The octupole polarizability of a Coulomb well with a repulsive 1/r² core, in two dimensions

One particle moves in the 2D continuum with H = −½∇² + V and V = 1/(2r²) − 3/(2r). The positive function ψ = r exp(−r) solves Hψ = Eψ with E = −1/2, and so is the ground state. For W = r³ cos 3φ, bound α = 2⟨Wψ|(H − E)⁻¹|Wψ⟩/⟨ψ|ψ⟩ from both sides, using only averages in ψ. Bounds are rounded outwards. Widths are taken from the printed bounds; other table entries, intermediate steps and diagnostics use unrounded values.

As an exception, percentages come from the printed numbers.

The density ψ² has ⟨r⁴⟩ = 105/2, ⟨r⁵⟩ = 210, ⟨r⁶⟩ = 945, ⟨r⁷⟩ = 4725 and ⟨r⁸⟩ = 51975/2. With u = rψ′/ψ, ⟨u²r⁴⟩ = 1155/2, ⟨u²r⁵⟩ = 3045 and ⟨u²r⁶⟩ = 34965/2, and by parts ⟨2urᵏ⟩ = −(k + 2)⟨rᵏ⟩. The angular factor Y = cos 3φ has mean square 1/2, and −r²∇²Y = 9Y.

For a trial response Fψ, the energy above E is ½⟨|∇F|²⟩, so Hylleraas's principle reads α ≥ ⟨4FW − |∇F|²⟩. With F = f(r)Y this is (1/2)⟨4fr³ − f′² − 9f²/r²⟩. The best multiple of r³ gives Kirkwood's α ≥ (1/2)×1890²/945 = 1890. Adding r⁴ gives the matrix [945, 4410; 4410, 23625] and source v = (1890, 9450), so f = 30r³/29 + 6r⁴/29 and α ≥ (1/2)×(113400/29) = 56700/29 ≈ 1955.1.

From above, take any flow J that carries the induced charge, −∇·(ψ²J) = 2ψ²W. Then ⟨4FW − |∇F|²⟩ = ⟨|J|² − |J − ∇F|²⟩, so α ≤ ⟨|J|²⟩ (Thomson's principle), with no need for a gap. For J = aY r̂ + br∇Y, any a(r) fixes 9b = 2r⁴ + ra′ + (1 + 2u)a, and α ≤ (1/2)⟨a² + 9b²⟩. A purely angular flow gives α ≤ (2/9)⟨r⁸⟩ = 5775. For a = cr², the bound is (1/18)[103950 − 2×9450c + Bc²], with B = 4×(1155/2) − 18×(105/2) = 1365. At c = 90/13 it is α ≤ 27825/13 ≈ 2141. Two terms have B = [1365, 6300; 6300, 33075] and the source 5v, so a = 30r²/11 + 10r³/11 and α ≤ 21525/11 ≈ 1956.9.

With n terms on each side (powers 3, 4, 2, 5, … in f, and one lower in a):
n | ms | α ≥ | α ≤ | width/α
1 | 1 | 1890 | 2150 | 13%
2 | 1 | 1955.1 | 1956.9 | 0.092%
3 | 2 | 1956.1913 | 1956.1927 | 7.2×10⁻⁵%
4 | 4 | 1956.19196 | 1956.19242 | 2.4×10⁻⁵%
6 | 9 | 1956.192222 | 1956.192307 | 4.3×10⁻⁶%

Before rounding, the width is exactly ⟨|J − ∇F|²⟩. The flow accounts for 75% of it at n = 1 and 39% at n = 2. Kirkwood's value, 1890, is 3.4% too low. Read backwards with the last row, Unsöld's α ≤ 2⟨W²⟩/Δ limits the gap Δ from E to this channel's spectrum to at most 0.4831. The continuum is 1/2 above E, so the channel holds a bound state.